Bottom of the lowest band, from local energies, in a hexagonal lattice with plane group p3

A particle in the infinite continuum has H = −∇² + V, where

V = −C₁ − 0.5 C₂ + 0.8 C₃
C₁ = sin x − sin y − sin(x − y)
C₂ = sin(2x − y) − sin(x − 2y) − sin(x + y)
C₃ = sin 2x − sin 2y − sin(2x − 2y)

The coordinates are the phases bᵢ·r of the cell's reciprocal basis, so ∇² = ∂x² + ∂x∂y + ∂y², with energies in units of ħ²b₁²/2m. Reciprocal vectors G = (h, j) have integer entries, and |G|² = h² + hj + j². Bound the least energy E₀, which is measured from V's mean.

Bounds are rounded outwards (lower ones down, upper ones up). Percentages come from the printed numbers.

Term by term V ≥ −(1×3 + 0.5×3 + 0.8×3) = −6.9, and subdividing the cell proves V ≥ v = −4.68. To improve on E₀ ≥ −4.68, write H = (∇ + ∇S)†·(∇ + ∇S) + ε, with S real and periodic. Here ε = V + ∇²S − |∇S|² is the local energy of exp(−S). The first term is nonnegative and annihilates exp(−S), so min ε ≤ E₀ ≤ max ε (Barta).

Build S from C₁, C₂ and C₃. Each symmetrized wave C below has −∇²C = tC, so its coefficient in ∇Cᵢ·∇Cⱼ is that in CᵢCⱼ times (tᵢ + tⱼ − t)/2.

wave | t | size at most
C₁ | 1 | 3
C₂ | 3 | 3
C₃ | 4 | 3
C₄ = cos x + cos y + cos(x − y) | 1 | 3
C₅ = cos(2x − y) + cos(x − 2y) + cos(x + y) | 3 | 3
C₆ = cos 2x + cos 2y + cos(2x − 2y) | 4 | 3
C₇ = cos(3x − y) + cos(2x − 3y) + cos(x + 2y) | 7 | 3
C₈ = cos(3x − 2y) + cos(2x + y) + cos(x − 3y) | 7 | 3
C₉ = cos 3x + cos 3y + cos(3x − 3y) | 9 | 3
C₁₀ = cos(4x − 2y) + cos(2x − 4y) + cos(2x + 2y) | 12 | 3
C₁₁ = cos(4x − y) + cos(3x − 4y) + cos(x + 3y) | 13 | 3
C₁₂ = cos(4x − 3y) + cos(3x + y) + cos(x − 4y) | 13 | 3
C₁₃ = cos 4x + cos 4y + cos(4x − 4y) | 16 | 3

C₁² = 3/2 − C₄ + C₅ − (1/2) C₆, so |∇C₁|² = 3/2 − (1/2) C₄ − (1/2) C₅ + (1/2) C₆
C₁C₂ = −(1/2) C₇ + (1/2) C₈, so ∇C₁·∇C₂ = (3/4) C₇ − (3/4) C₈
C₁C₃ = (1/2) C₄ − C₅ + (1/2) C₇ + (1/2) C₈ − (1/2) C₉, so ∇C₁·∇C₃ = C₄ − C₅ − (1/2) C₇ − (1/2) C₈ + C₉
C₂² = 3/2 − C₅ + C₉ − (1/2) C₁₀, so |∇C₂|² = 9/2 − (3/2) C₅ − (3/2) C₉ + (3/2) C₁₀
C₂C₃ = −(1/2) C₇ + (1/2) C₈ − (1/2) C₁₁ + (1/2) C₁₂, so ∇C₂·∇C₃ = (3/2) C₁₁ − (3/2) C₁₂
C₃² = 3/2 − C₆ + C₁₀ − (1/2) C₁₃, so |∇C₃|² = 6 − 2 C₆ − 2 C₁₀ + 2 C₁₃

For S = s₁C₁ + s₂C₂ + s₃C₃, ε has mean −1.5 s₁² − 4.5 s₂² − 6 s₃², and its terms include C₁ times −1 − s₁, C₂ times −0.5 − 3 s₂ and C₃ times 0.8 − 4 s₃.

The coefficients −1, −1/6 and 0.2 would make ∇²S cancel V. Tuned for a term-by-term estimate, S = −0.072 C₁ − 0.16 C₂ + 0.18 C₃ gives
ε = −0.317376 − 0.928 C₁ − 0.02 C₂ + 0.08 C₃ + 0.028512 C₄ + 0.015072 C₅ + 0.062208 C₆ − 0.03024 C₇ + 0.00432 C₈ + 0.06432 C₉ + 0.0264 C₁₀ + 0.0864 C₁₁ − 0.0864 C₁₂ − 0.0648 C₁₃.
The waves add up to at most 4.491 in size, so E₀ ≥ −4.81, which is no better than v.

Tuned for the true minimum, S = −0.57 C₁ − 0.054 C₂ + 0.12 C₃ gives
ε = −0.586872 − 0.43 C₁ − 0.338 C₂ + 0.32 C₃ + 0.29925 C₄ + 0.030024 C₅ − 0.13365 C₆ − 0.11457 C₇ − 0.02223 C₈ + 0.141174 C₉ + 0.024426 C₁₀ + 0.01944 C₁₁ − 0.01944 C₁₂ − 0.0288 C₁₃.
Subdivision proves −2.16 ≤ ε ≤ 2.0 everywhere.

Since min ε is concave in S, it can be maximized numerically, and then proved by subdivision. The listed waves join S in order of their terms' sizes in the last ε above. The shortfall is measured from the upper end of −1.85256 ≤ E₀ ≤ −1.85255, which Ritz's method and a Schur complement give in 445 fully symmetric functions (the ground state is positive, so it has that symmetry).

waves in S | rounded coefficients of C₁, C₂, C₃ | E₀ ≥ | relative shortfall | time
C₁, C₂ and C₃ | −0.57, −0.054, 0.13 | −2.155 | 16% | 50 ms
+ C₄, C₉ | −0.65, −0.054, 0.066 | −1.945 | 5.0% | 63 ms
+ C₅, C₆, C₇ | −0.74, −0.077, 0.080 | −1.894 | 2.2% | 0.1 s
+ C₈, C₁₀, C₁₁, C₁₂, C₁₃ | −0.78, −0.081, 0.10 | −1.876 | 1.3% | 0.3 s
+ 13 more from the previous row's ε | −0.83, −0.093, 0.10 | −1.8614 | 0.48% | 1.5 s

Add one wave to C₁, C₂ and C₃ and optimize again, for six of the ten others. C₄ with a rounded coefficient of 0.38 gives E₀ ≥ −1.986 (removing 56% of the shortfall), C₅ with 0.044 gives −2.117 (13%), C₆ with −0.020 gives −2.072 (27%), C₇ with 0.013 gives −2.145 (3.3%), C₉ with 0.019 gives −2.005 (50%) and C₁₃ with 0.0024 gives −2.134 (6.9%).

Second-order perturbation theory gives −1²×(3/2)/1 − 0.5²×(3/2)/3 − 0.8²×(3/2)/4 ≈ −1.865, which is provably too low, by about 0.67% of |E₀|.